Bounds on the spin states of two spin-1 ions joined by a ligand at 105°

The cluster has six orbitals and eight electrons, with model parameters in eV:
- ions A and B: orbitals d₁ and d₂ at ε = −1.8; U = 4, J = 0.6
- ligand L: orbitals x and y at ε = −6; U = 3, J = 0.6
Each atom has Σ εᵢnᵢ + U Σ nᵢ↑nᵢ↓, plus Kanamori's (U − 5J/2)nᵢnⱼ − 2J Sᵢ·Sⱼ + J(c†ᵢ↑c†ᵢ↓cⱼ↓cⱼ↑ + h.c.) for each pair of its orbitals. The hopping −t Σσ (c†ᵢσ cⱼσ + h.c.) has t = 0.95 for A(d₁)–L(x); t = −0.95 for B(d₁)–L(x); t = 0.73 for A(d₁)–L(y) and B(d₁)–L(y).

E(S) is this finite model's lowest energy with total spin S, measured from −14.8 eV, the rounded minimum without hopping. Which spin is lowest, and how much of the Hilbert space does a proof need?

Bounds are rounded outwards (lower ones down, upper ones up, after a tiny safety margin that can shift even round values). Differences and percentages come from the printed numbers.

Write n(s) for an atom with n electrons and spin s. The atomic multiplets used below are
- A and B: 1(1/2) at −1.8; 2(1) at −1.4; 2(0) at −0.2; 3(1/2) at 3.6
- L: 2(1) at −10.8; 2(0) at −9.6 and −8.4; 3(1/2) at −12; 4(0) at −12

Sort the states of spin S into classes by the multiplet on each atom, merging classes that differ by a symmetry of the bond pattern. If a state's parts have lengths xₖ, then ⟨H⟩ ≥ Σ fₖxₖ² − 2Σ τₖₗxₖxₗ, where fₖ is class k's atomic energy and τₖₗ, for l < k, is the norm of the hopping between two classes. So this comparison matrix's lowest eigenvalue bounds E(S) from below. H also conserves the parity of the electron count in each of {A(d₁), L(x), L(y), B(d₁)}, A(d₂) and B(d₂), so each parity sector can have its own matrix, and E(S) is at least the least of their bounds. Numerically a lowest state lies in (even, odd, odd) for S = 0, 1 and 2. There the matrix has eight classes for S = 0, eight classes for S = 1 and three classes for S = 2.

class | A L B | f | τ to earlier rows, S = 0 | τ to earlier rows, S = 1 | τ to earlier rows, S = 2 | x² at the bound, S = 0 | true weight
1 | 2(1) 4(0) 2(1) | 0 | – | – | – | 0.874 | 0.905
2 | 2(1) 4(0) 2(0) | 1.2 | no such state | – | no such state | – | –
3 | 2(0) 4(0) 2(0) | 2.4 | – | no such state | no such state | 0.0003 | <10⁻⁵
4 | 3(1/2) 4(0) 1(1/2) | 4.6 | – | – | no such state | 0.010 | 0.0007
5 | 3(1/2) 3(1/2) 2(1) | 5 | 1.69 to 1, 1.47 to 4 | 1.69 to 1, 1.20 to 2, 1.47 to 4 | 1.69 to 1 | 0.111 | 0.093
6 | 3(1/2) 3(1/2) 2(0) | 6.2 | 1.69 to 3, 0.847 to 4 | 1.20 to 2, 0.847 to 4 | no such state | 0.001 | 0.00003
7 | 3(1/2) 2(1) 3(1/2) | 11.2 | 0.847 to 5, 1.47 to 6 | 1.47 to 5, 1.20 to 6 | 1.69 to 5 | 0.0008 | 0.0004
8 | 3(1/2) 2(0) 3(1/2) | 12.4 | 1.47 to 5, 0.847 to 6 | 1.47 to 5, 0.847 to 6 | no such state | 0.002 | 0.001
9 | 3(1/2) 2(0) 3(1/2) | 13.6 | 1.47 to 5, 0.847 to 6 | 1.47 to 5, 0.847 to 6 | no such state | 0.001 | 0.00009

With their entries unrounded, the matrices' lowest eigenvalues are at least −0.6032, −0.7497 and −0.5420. Next, keep all states below a cut in f. Alone they give an upper bound. Keeping their coupling to the rest, whose own block is replaced by floors from its comparison matrix, gives a lower bound. For S = 0 the cuts keep 1, 5, 26, 50 and 86 of 105 states. The last row is a verified diagonalization, and the others took 0.3 s in all.

method | E(0) | E(1) | E(2)
classes by charge alone | ≥ −1.1578 | ≥ −0.9010 | ≥ −0.5517
classes by multiplet | ≥ −0.6270 | ≥ −0.9068 | ≥ −0.5517
classes by multiplet and parity | ≥ −0.6032 | ≥ −0.7497 | ≥ −0.5420
cut at 1 eV | [−0.604, 0.001] | [−0.750, 0.001] | [−0.542, 0.001]
cut at 3 eV | [−0.604, 0.001] | [−0.750, 0.001] | [−0.542, 0.001]
cut at 6 eV | [−0.5458, −0.5226] | [−0.5462, −0.5217] | [−0.5405, −0.5200]
cut at 10 eV | [−0.5440, −0.5227] | [−0.5429, −0.5218] | [−0.5405, −0.5200]
cut at 16 eV | [−0.5440, −0.5439] | [−0.5429, −0.5428] | [−0.5405, −0.5404]
all states | [−0.54399, −0.54398] | [−0.54283, −0.54282] | [−0.54049, −0.54048]

For S = 0 the multiplet bound in the sector shown misses the last row's upper end by 0.05922 eV, or 11% of |E(0)|, which measures the gain from hopping. Making the true state's couplings between classes all negative changes nothing, so the slack comes from its parts not attaining the norms and floors. Finer classes needn't help: for S = 1, splitting the charge classes by multiplet lowers the bound. The ground state is a singlet, and the triplet is 1.15 to 1.17 meV higher. Given its upper bound, the rows down to the cut at 10 eV already exclude the other spins shown. Comparing the bounds by multiplet and parity with each other would wrongly favour S = 1. Successive intervals from S = 0 are in the ratio 1 : 2.02, where a Heisenberg coupling gives 1 : 2 and pure double exchange gives equal ones.

With every hopping scaled, the bound by multiplet and parity and a numerical eigenvector give these brackets.

factor | E(0) | E(1) | E(2) | width/|E(0)|
0.25 | [−0.03602, −0.03575] | [−0.03662, −0.03574] | [−0.03575, −0.03573] | 0.76%
0.5 | [−0.1456, −0.1414] | [−0.156, −0.141] | [−0.14134, −0.14122] | 3.0%
1.5 | [−1.412, −1.158] | [−1.910, −1.153] | [−1.1483, −1.1429] | 22%
2 | [−2.565, −1.932] | [−3.450, −1.919] | [−1.905, −1.892] | 33%